The order of the levels of a one-electron model of Fe

In the continuum in three dimensions, H = −½∇² + V(r) in atomic units, with V(r) = −(1 + 25/(1 + 2.8(e^(1.4r) − 1)))/r. The parameters are round model values. A level's label starts with its number of radial nodes plus ℓ + 1. In what order do the bound levels come, as 26 spin-½ particles fill them, and how short a proof does each step have?

Bounds are rounded outwards (lower ones down, upper ones up), and each staircase's heights away from the curve that it bounds, sometimes with an extra margin. Gaps between levels come from the printed numbers.

At a fixed energy ε, w = √r times the radial function obeys w″ = Qw in the variable ln r, with Q = (ℓ + ½)² + 2r²(V − ε). By Sturm's theorem its zeros count the sector's levels below ε, and raising Q can only remove zeros. So a staircase above Q can prove that one level is below ε, and a staircase below Q that the next is above. The table lists consecutive levels from a validated integration, with the running number of states. It then gives the gap to the next level, between the middles of their intervals and relative to the lower one's binding energy, a separating ε, and the fewest steps found for the two staircases, with at most 60 each and round radii.

level | E between | states | gap | ε | steps
1s | −255.0 and −254.9 | 2 | 89% | −96 | 5 + 4
2s | −28.41 and −28.40 | 4 | 14% | – | none found
2p | −24.47 and −24.46 | 10 | 87% | −14 | 7 + 6
3s | −3.064 and −3.063 | 12 | 37% | −2.3 | 43 + 43
3p | −1.921 and −1.920 | 18 | 87% | −0.8 | 12 + 11
4s | −0.2505 and −0.2504 | 20 | 48% | −0.17 | 25 + 21
4p | −0.12954 and −0.12953 | 26 | 5.8% | – | none found
3d | −0.12197 and −0.12196 | 36 | 33% | −0.094 | 54 + 36
5s | −0.08146 and −0.08145 | 38 | 32% | – | none found
5p | −0.05577 and −0.05576 | 44 | – | – | –
In this model the 26 particles close the 4p shell, at least 0.00756 below 3d.

Three of these pairs of staircases are written out below. On a step of height ±k², let a be k times its length in ln r. Then y = w′/w becomes k(y + k tanh a)/(k + y tanh a) for +k², and k(y − k tan a)/(k + y tan a) for −k². A finite first step starts w at y = k, and the last step adds a zero if it's entered with y < −k. A wall is an infinitely high step, which starts w at zero or ends the count. Each row gives the radius where a step ends, its height (proved in interval arithmetic), a, the new y and the zeros so far. The proof itself uses unrounded a and y.

For 1s < −96, Q = 0.25 − 2r + 192r² − 250r/(14e^(1.4r) − 9), and a staircase above Q must give at least one zero:
r | height | a | y | zeros
0.014 | 0.26 | – | 0.5099 | 0
0.033 | −0.4 | 0.5423 | 0.08669 | 0
0.125 | −1.06 | 1.371 | −3.532 | 0
0.26 | 6.88 | 1.921 | 3.514 | 1
∞ | wall | – | – | 1

For 2s > −96, Q = 0.25 − 2r + 192r² − 250r/(14e^(1.4r) − 9), and a staircase below Q must give at most one zero:
r | height | a | y | zeros
0.0041 | 0.04 | – | 0.2000 | 0
0.016 | −0.49 | 0.9531 | −0.5601 | 0
0.195 | −1.69 | 3.251 | −0.7370 | 1
∞ | 1.97 | – | k ≈ 1.404 | 1

For 2p < −14, Q = 2.25 − 2r + 28r² − 250r/(14e^(1.4r) − 9), and a staircase above Q must give at least one zero:
r | height | a | y | zeros
0.051 | 2.26 | – | 1.503 | 0
0.094 | 0.11 | 0.2028 | 0.8232 | 0
0.14 | −1.06 | 0.4101 | 0.2787 | 0
0.31 | −1.82 | 1.072 | −1.595 | 0
0.43 | 0.08 | 0.09255 | −3.271 | 0
0.67 | 7.23 | 1.192 | 91.17 | 1
∞ | wall | – | – | 1

For 3s > −14, Q = 0.25 − 2r + 28r² − 250r/(14e^(1.4r) − 9), and a staircase below Q must give at most two zeros:
r | height | a | y | zeros
0.0035 | 0.07 | – | 0.2646 | 0
0.01 | −0.25 | 0.5249 | −0.01912 | 0
0.0185 | −0.64 | 0.4921 | −0.4539 | 0
0.036 | −1.36 | 0.7764 | −2.589 | 0
0.55 | −4.31 | 5.660 | −0.5786 | 2
∞ | 1.14 | – | k ≈ 1.068 | 2

For 3p < −0.8, Q = 2.25 − 2r + 1.6r² − 250r/(14e^(1.4r) − 9), and a staircase above Q must give at least two zeros:
r | height | a | y | zeros
0.039 | 2.26 | – | 1.503 | 0
0.071 | 0.49 | 0.4194 | 0.9619 | 0
0.1 | −0.63 | 0.2718 | 0.5536 | 0
0.13 | −1.45 | 0.3159 | 0.1391 | 0
0.175 | −2.15 | 0.4359 | −0.5208 | 0
0.275 | −2.97 | 0.7789 | −3.167 | 0
0.83 | −4.11 | 2.239 | −0.2018 | 1
1.05 | −3.14 | 0.4166 | −1.038 | 1
1.35 | −1.56 | 0.3139 | −1.977 | 1
1.85 | 1.43 | 0.3768 | −3.821 | 1
3.2 | 11.59 | 1.865 | 8.247 | 2
∞ | wall | – | – | 2

For 4s > −0.8, Q = 0.25 − 2r + 1.6r² − 250r/(14e^(1.4r) − 9), and a staircase below Q must give at most three zeros:
r | height | a | y | zeros
0.0031 | 0.09 | – | 0.3000 | 0
0.0083 | −0.17 | 0.4061 | 0.09348 | 0
0.015 | −0.49 | 0.4143 | −0.2024 | 0
0.025 | −0.94 | 0.4953 | −0.8184 | 0
0.041 | −1.59 | 0.6238 | −3.239 | 0
0.145 | −4.46 | 2.668 | −1.206 | 1
1.15 | −6.87 | 5.428 | 1.184 | 3
1.6 | −4.65 | 0.7121 | −0.4599 | 3
2.25 | −2.12 | 0.4964 | −1.506 | 3
4 | 2.07 | 0.8278 | −1.831 | 3
∞ | 17.58 | – | k ≈ 4.193 | 3